A few dressed operators in place of all of T1 and T2: 8 electrons in 8 orbitals of the molecule B=C(O)CO

The molecule C₂H₅BO₂ (SMILES B=C(O)CO, with its heavy atoms numbered from the left). Bond lengths in Å: B–C2 1.39; C4–O5 1.40; B–H6 1.14; O5–H10 0.97. We keep 8 electrons in 8 localized RHF/6-31G orbitals, and freeze the other 30. Filled in the mean field: 1 = σ(O5–H10), 2 = σ(C4–O5), 3 = σ(B–H6), 4 = π(B–C2). Empty: 5 = π*(B–C2), 6 = σ*(C4–O5), 7 = σ*(O5–H10), 8 = σ*(B–H6).

H = Σ h_pq E_pq + ½ Σ (pq|rs)(E_pq E_rs − δ_qr E_ps), where E_pq = a_p†a_q + b_p†b_q, and a and b annihilate up and down electrons. Our bounds are for this finite model, defined by these rounded integrals, with h_pq = h_qp, (pq|rs) = (qp|rs) = (rs|pq) and all others zero. Repulsion integrals under 8 were replaced by their mean field. All energies are in millihartree.
h11 = −3483, h22 = −3523, h33 = −2411, h44 = −2200, h55 = −1919, h66 = −2353, h77 = −2205, h88 = −1528, h12 = −307, h14 = 18, h16 = 52, h17 = −343, h23 = 3, h24 = 57, h25 = 46, h26 = 287, h27 = −34, h34 = −1, h38 = −102, h45 = 29, h46 = 47, h56 = −51, h57 = 2, h58 = 5, h67 = 20, h68 = 5, h78 = −10
(11|11) = 837, (11|22) = 554, (11|33) = 125, (11|44) = 186, (11|55) = 181, (11|66) = 488, (11|77) = 710, (11|88) = 126, (22|22) = 794, (22|33) = 145, (22|44) = 220, (22|55) = 214, (22|66) = 685, (22|77) = 482, (22|88) = 147, (33|33) = 633, (33|44) = 306, (33|55) = 342, (33|66) = 153, (33|77) = 122, (33|88) = 622, (44|44) = 429, (44|55) = 426, (44|66) = 235, (44|77) = 179, (44|88) = 313, (55|55) = 446, (55|66) = 228, (55|77) = 175, (55|88) = 346, (66|66) = 660, (66|77) = 429, (66|88) = 154, (77|77) = 679, (77|88) = 123, (88|88) = 658
(12|12) = 33, (16|16) = 23, (17|17) = 183, (26|26) = 180, (27|27) = 22, (34|34) = 15, (35|35) = 29, (38|38) = 147, (45|45) = 124, (48|48) = 11, (58|58) = 21, (67|67) = 16
(11|12) = 34, (11|17) = 90, (11|25) = −20, (11|26) = −148, (11|27) = 25, (11|38) = 11, (11|45) = −34, (11|46) = −21, (11|56) = 11, (11|67) = 8, (22|12) = 42, (22|16) = −33, (22|17) = 137, (22|25) = −29, (22|26) = −91, (22|38) = 14, (22|45) = −42, (22|46) = −34, (22|67) = 14, (33|25) = 11, (33|26) = 13, (33|38) = −43, (33|45) = 93, (33|46) = 15, (44|26) = 25, (44|38) = 53, (44|45) = −44, (44|46) = 22, (44|56) = −11, (55|25) = 8, (55|26) = 24, (55|38) = 59, (55|45) = −37, (55|46) = 23, (55|56) = −12, (66|12) = 24, (66|16) = −25, (66|17) = 117, (66|24) = −10, (66|25) = −22, (66|26) = −25, (66|27) = −8, (66|38) = 16, (66|45) = −46, (66|46) = −33, (66|67) = 17, (77|12) = 14, (77|17) = 15, (77|25) = −16, (77|26) = −123, (77|27) = 19, (77|38) = 10, (77|45) = −32, (77|46) = −17, (77|56) = 8, (77|67) = 11, (88|25) = 11, (88|26) = 13, (88|38) = −70, (88|45) = 91, (88|46) = 15
(12|16) = −24, (12|17) = 16, (12|26) = −14, (12|27) = 20, (12|67) = −17, (16|27) = −15, (16|67) = 15, (17|25) = −8, (17|26) = −71, (17|27) = −14, (17|67) = 12, (24|26) = −11, (26|45) = −8, (26|56) = −11, (26|67) = −9, (27|67) = −16, (34|35) = 20, (34|48) = 12, (34|58) = 16, (35|48) = 16, (35|58) = 22, (38|45) = 19, (45|56) = 16, (48|58) = 15

Can we bound the energy E of the lowest singlet to within 0.2 with a few well-chosen sums of cubic operators? The variational 2-RDM (two-electron reduced density matrix) lower bound, or bootstrap, is a semidefinite program. Its unknowns are the one- and two-body moments (expectation values), and it minimizes ⟨H⟩ under conditions that the true state meets. The moments that it finds, the minimizer, need not be those of any state. They can be taken real, and averaged over spin rotations. We start with the sum rules ⟨N⟩ = 8, ⟨E_pq N⟩ = 8⟨E_pq⟩ and ⟨S²⟩ = 0, and with ⟨O†O⟩ ≥ 0 for every O that removes two electrons (the P condition), adds two (Q) or moves one (G). The three-index conditions T1 and T2 are large, so we impose them only on a few chosen operators, such as eigenvectors of their matrices at the current minimizer. Each can give a separate inequality, or a row of a small matrix, which covers their combinations too. At each step we try further conditions, shortlist them by their results, and from that list keep the cheapest that meets the target, or else the cheapest that gains at least three quarters as much as the best.

For orbital 1, say, α1 = a1†a1, β1 = b1†b1, α1′ = 1 − α1, n1 = E11, m1 = 2 − n1, S1 is its spin, and z1 and d1 project on zero and double occupation. A configuration lists the number of electrons in each orbital. The upper bound comes from a trial state, here the lowest singlet eigenvector, at −14568.420. Its main configurations, with their weights rounded down, are 22220000 94.0%, 22202000 3.2%, 02220020 0.72%, 20220200 0.70%, 22020002 0.59%, 11220110 0.21%. Numbers are computed in floating point unless they are called proved. Proved bounds are rounded outwards. Unproved energies and gains can be off by 1 in their last digit, as we round them so that they add up. Working uses the printed numbers, an expectation value given without working uses the unrounded moments, and a 0 may be a small number rounded.

Step 1. P, Q and G give −14571.329, which leaves a gap of 2.909. We show a few of the moments, rounded, in units of 10⁻⁴. We mostly pick ones that differ a lot from the trial state's, or that a test below depends on.
moment | meaning | trial state | minimizer
z3 | σ(B–H6) empty | 65 | 78
m2m4 | holes in σ(C4–O5) times holes in π(B–C2) | 14 | 258
m4n6 | holes in π(B–C2) times electrons in σ*(C4–O5) | 16 | 275
n5n6 | electrons in π*(B–C2) times electrons in σ*(C4–O5) | 14 | 245
E62² | a pair from σ(C4–O5) to σ*(C4–O5) | −1712 | −1769
E83² | a pair from σ(B–H6) to σ*(B–H6) | −1582 | −1672
E43E85 | electrons from σ(B–H6) to π(B–C2) and from π*(B–C2) to σ*(B–H6) | −180 | −234
Against the trial state, the minimizer changes the terms of H that move no electrons by +3.53. Among the others, it saves most on moving a pair from σ(B–H6) to σ*(B–H6) (−1.32), then a pair from σ(C4–O5) to σ*(C4–O5) (−1.01), then a pair from σ(O5–H10) to σ*(O5–H10) (−0.86).
With K = n5 + n6 + n7 + n8 electrons excited, ⟨K(K − 1)⟩/⟨K⟩ would be 1 for double excitations alone. It is 1.07 in the trial state and 1.84 in the minimizer, whose excitations come in larger bunches.

Erdahl's T1 condition is ⟨O†O + OO†⟩ ≥ 0 for any sum O of products of three annihilators. The three-body terms cancel. T2 is like T1, but for products of a creator followed by two annihilators.
We count one eigenvector for each spin multiplet, and mark the quartets with a star. T1's lowest eigenvalues are −42, −29, −27, −23, −21, −20, −19, −19, −18, −16, −15, −15, −14, −13*. T2's lowest eigenvalues are −97, −95, −49, −44, −41, −40, −40, −40*, −39, −37, −37, −36, −35, −34. The lowest eigenvector of T2 begins 0.44 a5†b5a5 − 0.39 a4†b5a4 − 0.39 b4†b5b4 + 0.23 a4†b4a4 + 0.23 a5†b4a4. These terms carry 60% of its weight, and on their own give ⟨O†O + OO†⟩ = 5954, so the small terms are what makes it negative.

To find the numbered tests, we scan thousands of simple three-index inequalities at the minimizer, and pick a few that it breaks, favouring short ones with a large estimated gain.

(1) This tests the amplitude for moving two electrons from σ(B–H6) and π*(B–C2) to π(B–C2) and σ*(B–H6) with the T2 operators u = b3†a3a8, v = b3†a4a5 and w = b4†a3a5, writing (u,v) for ⟨u†v + vu†⟩.
(u,u) = ⟨α3β3′α8 + α3′β3α8′⟩ = ⟨½ m3 − z3 + ⅔ S3·S8⟩ = ½(157) − 78 + ⅔(0) = 0.5
(v,v) = ⟨β3′α4α5 + β3α4′α5′⟩ = ⟨½ m4 − ¼ m3m4 + ¼ m3n5 − ¼ m4n5 + ⅓ S3·S4 + ⅓ S3·S5 + ⅓ S4·S5⟩ = ½(709) − ¼(83) + ¼(92) − ¼(1410) + ⅓(−1) + ⅓(0) + ⅓(0) ≈ 3.9
(w,w) = ⟨α3β4′α5 + α3′β4α5′⟩ = ⟨½ m3 − ¼ m3m4 − ¼ m3n5 + ¼ m4n5 + ⅓ S3·S4 + ⅓ S3·S5 + ⅓ S4·S5⟩ = ½(157) − ¼(83) − ¼(92) + ¼(1410) + ⅓(−1) + ⅓(0) + ⅓(0) ≈ 387
(u,v) = ⟨a3†a8†a5a4⟩ = ⟨⅙ E34E85 − ⅙ E84E35⟩ = ⅙(−4) − ⅙(3) ≈ −1.2
(u,w) = ⟨−a8†b4†b3a5⟩ = ⟨−⅓ E43E85 − ⅙ E83E45⟩ = −⅓(−234) − ⅙(94) ≈ 62
(v,w) = ⟨−a4†b4†b3a3⟩ = ⟨−½ E43²⟩ = −½(91) = −45.5
For O = 6u − 3v − w, (O,O) = 36(0.5) + 9(3.9) + 387 − 36(−1.2) − 12(62) + 6(−45.5) ≈ −534, which is impossible. The trial state gives 36.

T2′ extends T2 by letting each of its two squares add its own single annihilators, on any of the same orbitals, to O. Three sets in braces give the orbitals for each of O's three factors. Eigenvectors halfway to the trial state are taken at the mean of its moments and the minimizer's. Hastings's perturbative operators are [T, a_p] for empty p and [T†, a_p] for filled p, where T = ½ Σ (pi|qj) E_pi E_qj/(ε_i + ε_j − ε_p − ε_q), over filled i, j and empty p, q, has the double excitations of first-order perturbation theory, and ε is the diagonal of the Fock matrix.
A condition's cost is its number of Lagrange multipliers: one for an equation or inequality, and r(r + 1)/2 for each spin block with r rows, which makes 6304 for P, Q and G. Its gain is the rise in the bound when we add it and solve again.
condition | cost | gain
lowest T2 eigenvector | 1 | 0.039
(1) alone | 1 | 0.635
12 lowest T1 eigenvectors as separate inequalities | 12 | 0.284
12 lowest T2 eigenvectors as separate inequalities | 12 | 0.330
12 lowest T1 eigenvectors halfway to the trial state as one matrix | 67 | 1.070
12 lowest T2 eigenvectors as one matrix | 67 | 0.657
12 lowest T2 eigenvectors halfway to the trial state as one matrix | 67 | 1.249
12 lowest T1 eigenvectors as one matrix | 78 | 0.846
24 lowest T1 eigenvectors as one matrix | 205 | 1.089
T2′ on the commutators [H, a_p] | 300 | 0.000
T2′ on the perturbative operators | 300 | 0.397
T2 on {3,4}†{5,8}{2,3,4} | 378 | 0.929
We keep the 12 lowest T2 eigenvectors halfway to the trial state as one matrix, and the gap falls to 1.660.

Step 2.
moment | meaning | trial state | minimizer
m1m3 | holes in σ(O5–H10) times holes in σ(B–H6) | 3 | 176
m1n7 | holes in σ(O5–H10) times electrons in σ*(O5–H10) | 339 | 356
m2n7 | holes in σ(C4–O5) times electrons in σ*(O5–H10) | 40 | 56
m3n7 | holes in σ(B–H6) times electrons in σ*(O5–H10) | 3 | 181
E62² | a pair from σ(C4–O5) to σ*(C4–O5) | −1712 | −1763
⟨K(K − 1)⟩/⟨K⟩ is 1.67, against 1.07 in the trial state.

T1's lowest eigenvalues are −24, −22, −21, −20, −19, −19, −18*, −17, −16, −16*, −15, −14, −13, −12. T2's lowest eigenvalues are −76, −69, −68, −66, −42, −40, −35, −35, −33, −32, −31, −30, −30, −28. The lowest eigenvector of T2 begins 0.50 b7†b7b1 + 0.46 a7†a7b1 + 0.42 a1†b1a1 + 0.24 b3†b3b1 + 0.23 a3†a3b1. These terms carry 75% of its weight, and on their own give ⟨O†O + OO†⟩ = 165.

(2) This tests the spins and occupations of σ(O5–H10), σ(C4–O5) and σ*(O5–H10) with the T1 operators u = a1a2b7 and v = b1a2a7.
(u,u) = ⟨α1α2β7 + α1′α2′β7′⟩ = ⟨½ n7 + ¼ m1m2 − ¼ m1n7 − ¼ m2n7 + ⅓ S1·S2 − ⅓ S1·S7 − ⅓ S2·S7⟩ = ½(195) + ¼(35) − ¼(356) − ¼(56) + ⅓(−13) − ⅓(−16) − ⅓(8) ≈ 1.6
(v,v) = ⟨β1α2α7 + β1′α2′α7′⟩ = ⟨½ n7 + ¼ m1m2 − ¼ m1n7 − ¼ m2n7 − ⅓ S1·S2 − ⅓ S1·S7 + ⅓ S2·S7⟩ = ½(195) + ¼(35) − ¼(356) − ¼(56) − ⅓(−13) − ⅓(−16) + ⅓(8) ≈ 15.6
(u,v) = ⟨−a1†b7†b1a7⟩ = ⟨⅔ S1·S7⟩ = ⅔(−16) ≈ −10.7
For O = 2u + v, (O,O) = 4(1.6) + 15.6 + 4(−10.7) = −20.8, which is impossible. The trial state gives 5.

To search for good orbitals for a type of condition, we estimate the gains of many choices, solve with up to three of the most promising, and list the best. Other candidates may just take the orbitals of a numbered test. In all we solve with 11 conditions, and list 10.
condition | cost | gain
(2) with any coefficients | 3 | 0.042
12 lowest T1 eigenvectors as separate inequalities | 12 | 0.063
12 lowest T2 eigenvectors as separate inequalities | 12 | 0.055
24 lowest T2 eigenvectors as separate inequalities | 24 | 0.069
12 lowest T1 eigenvectors as one matrix | 58 | 0.090
12 lowest T1 eigenvectors halfway to the trial state as one matrix | 58 | 0.142
12 lowest T2 eigenvectors as one matrix | 78 | 0.072
24 lowest T1 eigenvectors as one matrix | 220 | 0.135
12 lowest T2 eigenvectors in one matrix with those kept | 277 | 0.150
T2 on {1,6,7}†{1,2}{6,7} | 378 | 0.285
We keep T2 on {1,6,7}†{1,2}{6,7}, and the gap falls to 1.375.

Step 3. The unit is now 10⁻⁵.
moment | meaning | trial state | minimizer
z3 | σ(B–H6) empty | 654 | 674
m1m3 | holes in σ(O5–H10) times holes in σ(B–H6) | 26 | 1584
m3n7 | holes in σ(B–H6) times electrons in σ*(O5–H10) | 27 | 1600
S3·S4 | spin correlation of σ(B–H6) and π(B–C2) | −88 | −174
E53E84 | electrons from σ(B–H6) to π*(B–C2) and from π(B–C2) to σ*(B–H6) | −4640 | −6229
⟨K(K − 1)⟩/⟨K⟩ is 1.62, against 1.07 in the trial state.

T1's lowest eigenvalues are −256, −246, −242*, −234, −214*, −208, −200, −189, −181, −169, −169, −155, −147, −136. T2's lowest eigenvalues are −794, −736, −661, −618, −400, −375, −366, −354, −350, −333, −329, −325, −322, −319. The lowest eigenvector of T2 begins 0.47 a8†a8b3 + 0.46 b8†b8b3 + 0.42 a3†b3a3 − 0.22 a1†b3a2 − 0.21 b1†b3b2. These terms carry 70% of its weight, and on their own give ⟨O†O + OO†⟩ = 17877.

(3) This tests a diagonal element of T2 on σ(B–H6) and π(B–C2), with u = b3†a3a4.
(u,u) = ⟨α3β3′α4 + α3′β3α4′⟩ = ⟨½ m3 − z3 + ⅔ S3·S4⟩ = ½(1523) − 674 + ⅔(−174) = −28.5, which is impossible. The trial state gives 3.6.

We solve with 13 conditions, and list 12.
condition | cost | gain
lowest T1 eigenvector | 1 | 0.008
T2 on {3}†{3}{4} | 4 | 0.062
12 lowest T1 eigenvectors as separate inequalities | 12 | 0.034
12 lowest T2 eigenvectors as separate inequalities | 12 | 0.039
24 lowest T2 eigenvectors as separate inequalities | 24 | 0.043
12 lowest T1 eigenvectors as one matrix | 58 | 0.053
12 lowest T2 eigenvectors as one matrix | 78 | 0.054
T1 on {8}{3,8}{2,4,5,6,7} | 135 | 0.174
24 lowest T1 eigenvectors as one matrix | 220 | 0.091
12 lowest T2 eigenvectors in one matrix with those kept | 277 | 0.096
T2′ on the commutators [H, a_p] | 300 | 0.000
T2′ on the perturbative operators | 300 | 0.050
We keep T1 on {8}{3,8}{2,4,5,6,7}, and the gap falls to 1.201.

Step 4. The unit is now 10⁻⁴.
moment | meaning | trial state | minimizer
m1m3 | holes in σ(O5–H10) times holes in σ(B–H6) | 3 | 115
m3m4 | holes in σ(B–H6) times holes in π(B–C2) | 22 | 43
m3n7 | holes in σ(B–H6) times electrons in σ*(O5–H10) | 3 | 116
m3n8 | holes in σ(B–H6) times electrons in σ*(B–H6) | 265 | 274
E53E84 | electrons from σ(B–H6) to π*(B–C2) and from π(B–C2) to σ*(B–H6) | −464 | −583
Against the trial state, the minimizer changes the terms of H that move no electrons by +2.13. Among the others, it saves most on moving two electrons from σ(B–H6) and π(B–C2) to π*(B–C2) and σ*(B–H6) (−0.74), then a pair from σ(C4–O5) to σ*(C4–O5) (−0.66), then a pair from σ(O5–H10) to σ*(O5–H10) (−0.47).
⟨K(K − 1)⟩/⟨K⟩ is 1.49, against 1.07 in the trial state.

T1's lowest eigenvalues are −23, −19*, −18, −17*, −16, −15, −14, −13, −12, −12, −12, −11, −10*, −8.9. T2's lowest eigenvalues are −57, −53, −44, −40, −29, −28, −27, −27, −25, −25, −24, −23, −22, −21. The lowest eigenvector of T2 begins 0.47 a8†a8b3 + 0.47 b8†b8b3 + 0.41 a3†b3a3 − 0.22 a1†b3a2 − 0.20 a2†b3a1. These terms carry 70% of its weight, and on their own give ⟨O†O + OO†⟩ = 1711.

(4) This tests the amplitude for moving a pair from σ(B–H6) to π(B–C2) with the T2 operators u = b4†a3b8, v = a4†a3a8 and w = b3†a4b8.
(u,u) = ⟨α3β4′β8 + α3′β4β8′⟩ = ⟨½ m3 − ¼ m3m4 − ¼ m3n8 + ¼ m4n8 + ⅓ S3·S4 − ⅓ S3·S8 − ⅓ S4·S8⟩ = 0
(v,v) = ⟨α3α4′α8 + α3′α4α8′⟩ = ⟨½ m3 − ¼ m3m4 − ¼ m3n8 + ¼ m4n8 − ⅓ S3·S4 + ⅓ S3·S8 − ⅓ S4·S8⟩ = 11
(w,w) = ⟨β3′α4β8 + β3α4′β8′⟩ = ⟨½ m4 − ¼ m3m4 + ¼ m3n8 − ¼ m4n8 + ⅓ S3·S4 − ⅓ S3·S8 − ⅓ S4·S8⟩ = 397
(u,v) = ⟨a4†b8†b4a8⟩ = ⟨−⅔ S4·S8⟩ = 2
(u,w) = ⟨−a4†b4†b3a3⟩ = ⟨−½ E43²⟩ = −35
(v,w) = 0
For O = 15u − 2v + w, (O,O) = 225(0) + 4(11) + 397 − 60(2) + 30(−35) − 4(0) = −729, which is impossible. The trial state gives 59.

We solve with 11 conditions, and list 10.
condition | cost | gain
(4) alone | 1 | 0.087
12 lowest T1 eigenvectors as separate inequalities | 12 | 0.027
12 lowest T2 eigenvectors as separate inequalities | 12 | 0.022
12 lowest T1 eigenvectors halfway to the trial state as one matrix | 51 | 0.075
12 lowest T1 eigenvectors as one matrix | 58 | 0.044
12 lowest T2 eigenvectors as one matrix | 78 | 0.035
12 lowest T2 eigenvectors halfway to the trial state as one matrix | 78 | 0.070
T1 on {1,2}{1,6,7}{1,6,7} | 130 | 0.114
24 lowest T1 eigenvectors as one matrix | 192 | 0.082
12 lowest T2 eigenvectors in one matrix with those kept | 277 | 0.073
We keep (4) alone, and the gap falls to 1.114.

Step 5.
moment | meaning | trial state | minimizer
m1m3 | holes in σ(O5–H10) times holes in σ(B–H6) | 3 | 114
m3n7 | holes in σ(B–H6) times electrons in σ*(O5–H10) | 3 | 117
m3n8 | holes in σ(B–H6) times electrons in σ*(B–H6) | 265 | 274
E43² | a pair from σ(B–H6) to π(B–C2) | 61 | 62
E62² | a pair from σ(C4–O5) to σ*(C4–O5) | −1712 | −1749
⟨K(K − 1)⟩/⟨K⟩ is 1.49, against 1.07 in the trial state.

T1's lowest eigenvalues are −21, −19*, −17, −17, −16, −15, −15*, −14, −13, −13, −12, −11, −10*, −9.8. T2's lowest eigenvalues are −54, −50, −43, −39, −32, −29, −28, −28, −27, −26, −25, −24, −24, −22. The lowest eigenvector of T2 begins 0.46 b8†b8b3 + 0.46 a8†a8b3 + 0.43 a3†b3a3 − 0.22 a1†b3a2 − 0.21 a2†b3a1. These terms carry 70% of its weight, and on their own give ⟨O†O + OO†⟩ = 1875.

(5) This tests the amplitude for moving a pair from σ(B–H6) to π(B–C2) with the T1 operators u = a3b3a8 and v = a4b4a8.
(u,u) = ⟨α3β3α8 + α3′β3′α8′⟩ = ⟨½ n8 + z3 − ½ m3n8⟩ = ½(141) + 67 − ½(274) = 0.5
(v,v) = ⟨α4β4α8 + α4′β4′α8′⟩ = ⟨½ n8 + z4 − ½ m4n8⟩ = ½(141) + 340 − ½(33) = 394
(u,v) = ⟨a4†b4†b3a3⟩ = ⟨½ E43²⟩ = ½(62) = 31
For O = 13u − v, (O,O) = 169(0.5) + 394 − 26(31) = −327.5, which is impossible. The trial state gives 17.6.

We solve with 11 conditions, and list 10.
condition | cost | gain
lowest T1 eigenvector | 1 | 0.006
(5) alone | 1 | 0.047
12 lowest T1 eigenvectors as separate inequalities | 12 | 0.023
12 lowest T2 eigenvectors as separate inequalities | 12 | 0.035
24 lowest T1 eigenvectors as separate inequalities | 24 | 0.035
24 lowest T2 eigenvectors as separate inequalities | 24 | 0.036
12 lowest T1 eigenvectors as one matrix | 58 | 0.041
12 lowest T2 eigenvectors as one matrix | 78 | 0.040
T1 on {1,2}{1,7}{1,6,7} | 101 | 0.068
12 lowest T2 eigenvectors in one matrix with those kept | 277 | 0.076
We keep T1 on {1,2}{1,7}{1,6,7}, and the gap falls to 1.046.

Step 6. The unit is now 10⁻⁵.
moment | meaning | trial state | minimizer
m1m3 | holes in σ(O5–H10) times holes in σ(B–H6) | 26 | 1246
m3n7 | holes in σ(B–H6) times electrons in σ*(O5–H10) | 27 | 1290
m3n8 | holes in σ(B–H6) times electrons in σ*(B–H6) | 2647 | 2739
E62² | a pair from σ(C4–O5) to σ*(C4–O5) | −17124 | −17439
E43E85 | electrons from σ(B–H6) to π(B–C2) and from π*(B–C2) to σ*(B–H6) | −1800 | −2184
⟨K(K − 1)⟩/⟨K⟩ is 1.51, against 1.07 in the trial state.

T1's lowest eigenvalues are −222, −196, −190*, −184, −175, −155, −152*, −146, −139, −124, −114, −105, −103, −102*. T2's lowest eigenvalues are −572, −516, −485, −434, −311, −296, −283, −275, −268, −257, −250, −242, −232, −225. The lowest eigenvector of T2 begins 0.47 b8†b8b3 + 0.47 a8†a8b3 + 0.42 a3†b3a3 − 0.22 a1†b3a2 − 0.19 a2†b3a1. These terms carry 70% of its weight, and on their own give ⟨O†O + OO†⟩ = 17945.

(6) This tests the amplitude for moving two electrons from σ(B–H6) and π*(B–C2) to π(B–C2) and σ*(B–H6) with the T2 operators u = b8†b4a8, v = b5†b3a8 and w = b8†b3a5.
(u,u) = ⟨β4α8β8′ + β4′α8′β8⟩ = ⟨½ n8 − d8 − ⅔ S4·S8⟩ = 84
(v,v) = ⟨β3β5′α8 + β3′β5α8′⟩ = ⟨½ n8 + ¼ m3n5 − ¼ m3n8 − ¼ n5n8 − ⅓ S3·S5 − ⅓ S3·S8 + ⅓ S5·S8⟩ = 18
(w,w) = ⟨β3α5β8′ + β3′α5′β8⟩ = ⟨½ n5 − ¼ m3n5 + ¼ m3n8 − ¼ n5n8 − ⅓ S3·S5 − ⅓ S3·S8 + ⅓ S5·S8⟩ = 4022
(u,v) = ⟨−b3†b8†b5b4⟩ = ⟨−⅙ E34E85 + ⅙ E84E35⟩ = 47
(u,w) = ⟨a8†b4†b3a5⟩ = ⟨⅓ E43E85 + ⅙ E83E45⟩ = −604
(v,w) = ⟨−a8†b8†b5a5⟩ = ⟨−½ E85²⟩ = −121
For O = 10u − 7v + w, (O,O) = 100(84) + 49(18) + 4022 − 140(47) + 20(−604) − 14(−121) = −3662, which is impossible. The trial state gives 578.

We solve with 11 conditions, and list 10.
condition | cost | gain
lowest T2 eigenvector | 1 | 0.009
(6) with any coefficients | 6 | 0.038
12 lowest T1 eigenvectors as separate inequalities | 12 | 0.022
12 lowest T2 eigenvectors as separate inequalities | 12 | 0.029
24 lowest T1 eigenvectors as separate inequalities | 24 | 0.036
12 lowest T1 eigenvectors halfway to the trial state as one matrix | 51 | 0.061
12 lowest T1 eigenvectors as one matrix | 58 | 0.039
12 lowest T2 eigenvectors as one matrix | 78 | 0.037
12 lowest T2 eigenvectors in one matrix with those kept | 277 | 0.073
T2 on {5,6,8}†{1,2}{6,7} | 378 | 0.019
We keep the 12 lowest T1 eigenvectors halfway to the trial state as one matrix, and the gap falls to 0.985.

We stop here, at our limit of six steps.

These six additions cost 733, and fall short of the target. Leaving out each addition in turn would lose 0.538, 0.181, 0.177, 0.085, 0.073 and 0.061. For comparison, P, Q and G would leave 0.358 with all of T1 at a cost of 15792, or 0.011 with all of T2′ at a cost of 164856.

For the conditions that we kept, the Lagrange multipliers write H as a constant plus terms with nonnegative expectation values (a sum-of-squares certificate, too long to print). Rounding them and the trial state, checking in exact arithmetic and rounding the result outwards proves −14569.406 ≤ E ≤ −14568.420.
Evaluating the certificate in the trial state shows where the remaining gap is, rounded so as to add up: 0.115 in P, 0.096 in Q, 0.501 in G, 0.094 in step 1's addition, 0.091 in T2 on {1,6,7}†{1,2}{6,7}, 0.028 in T1 on {8}{3,8}{2,4,5,6,7}, 0.013 in (4), 0.030 in T1 on {1,2}{1,7}{1,6,7} and 0.017 in step 6's addition.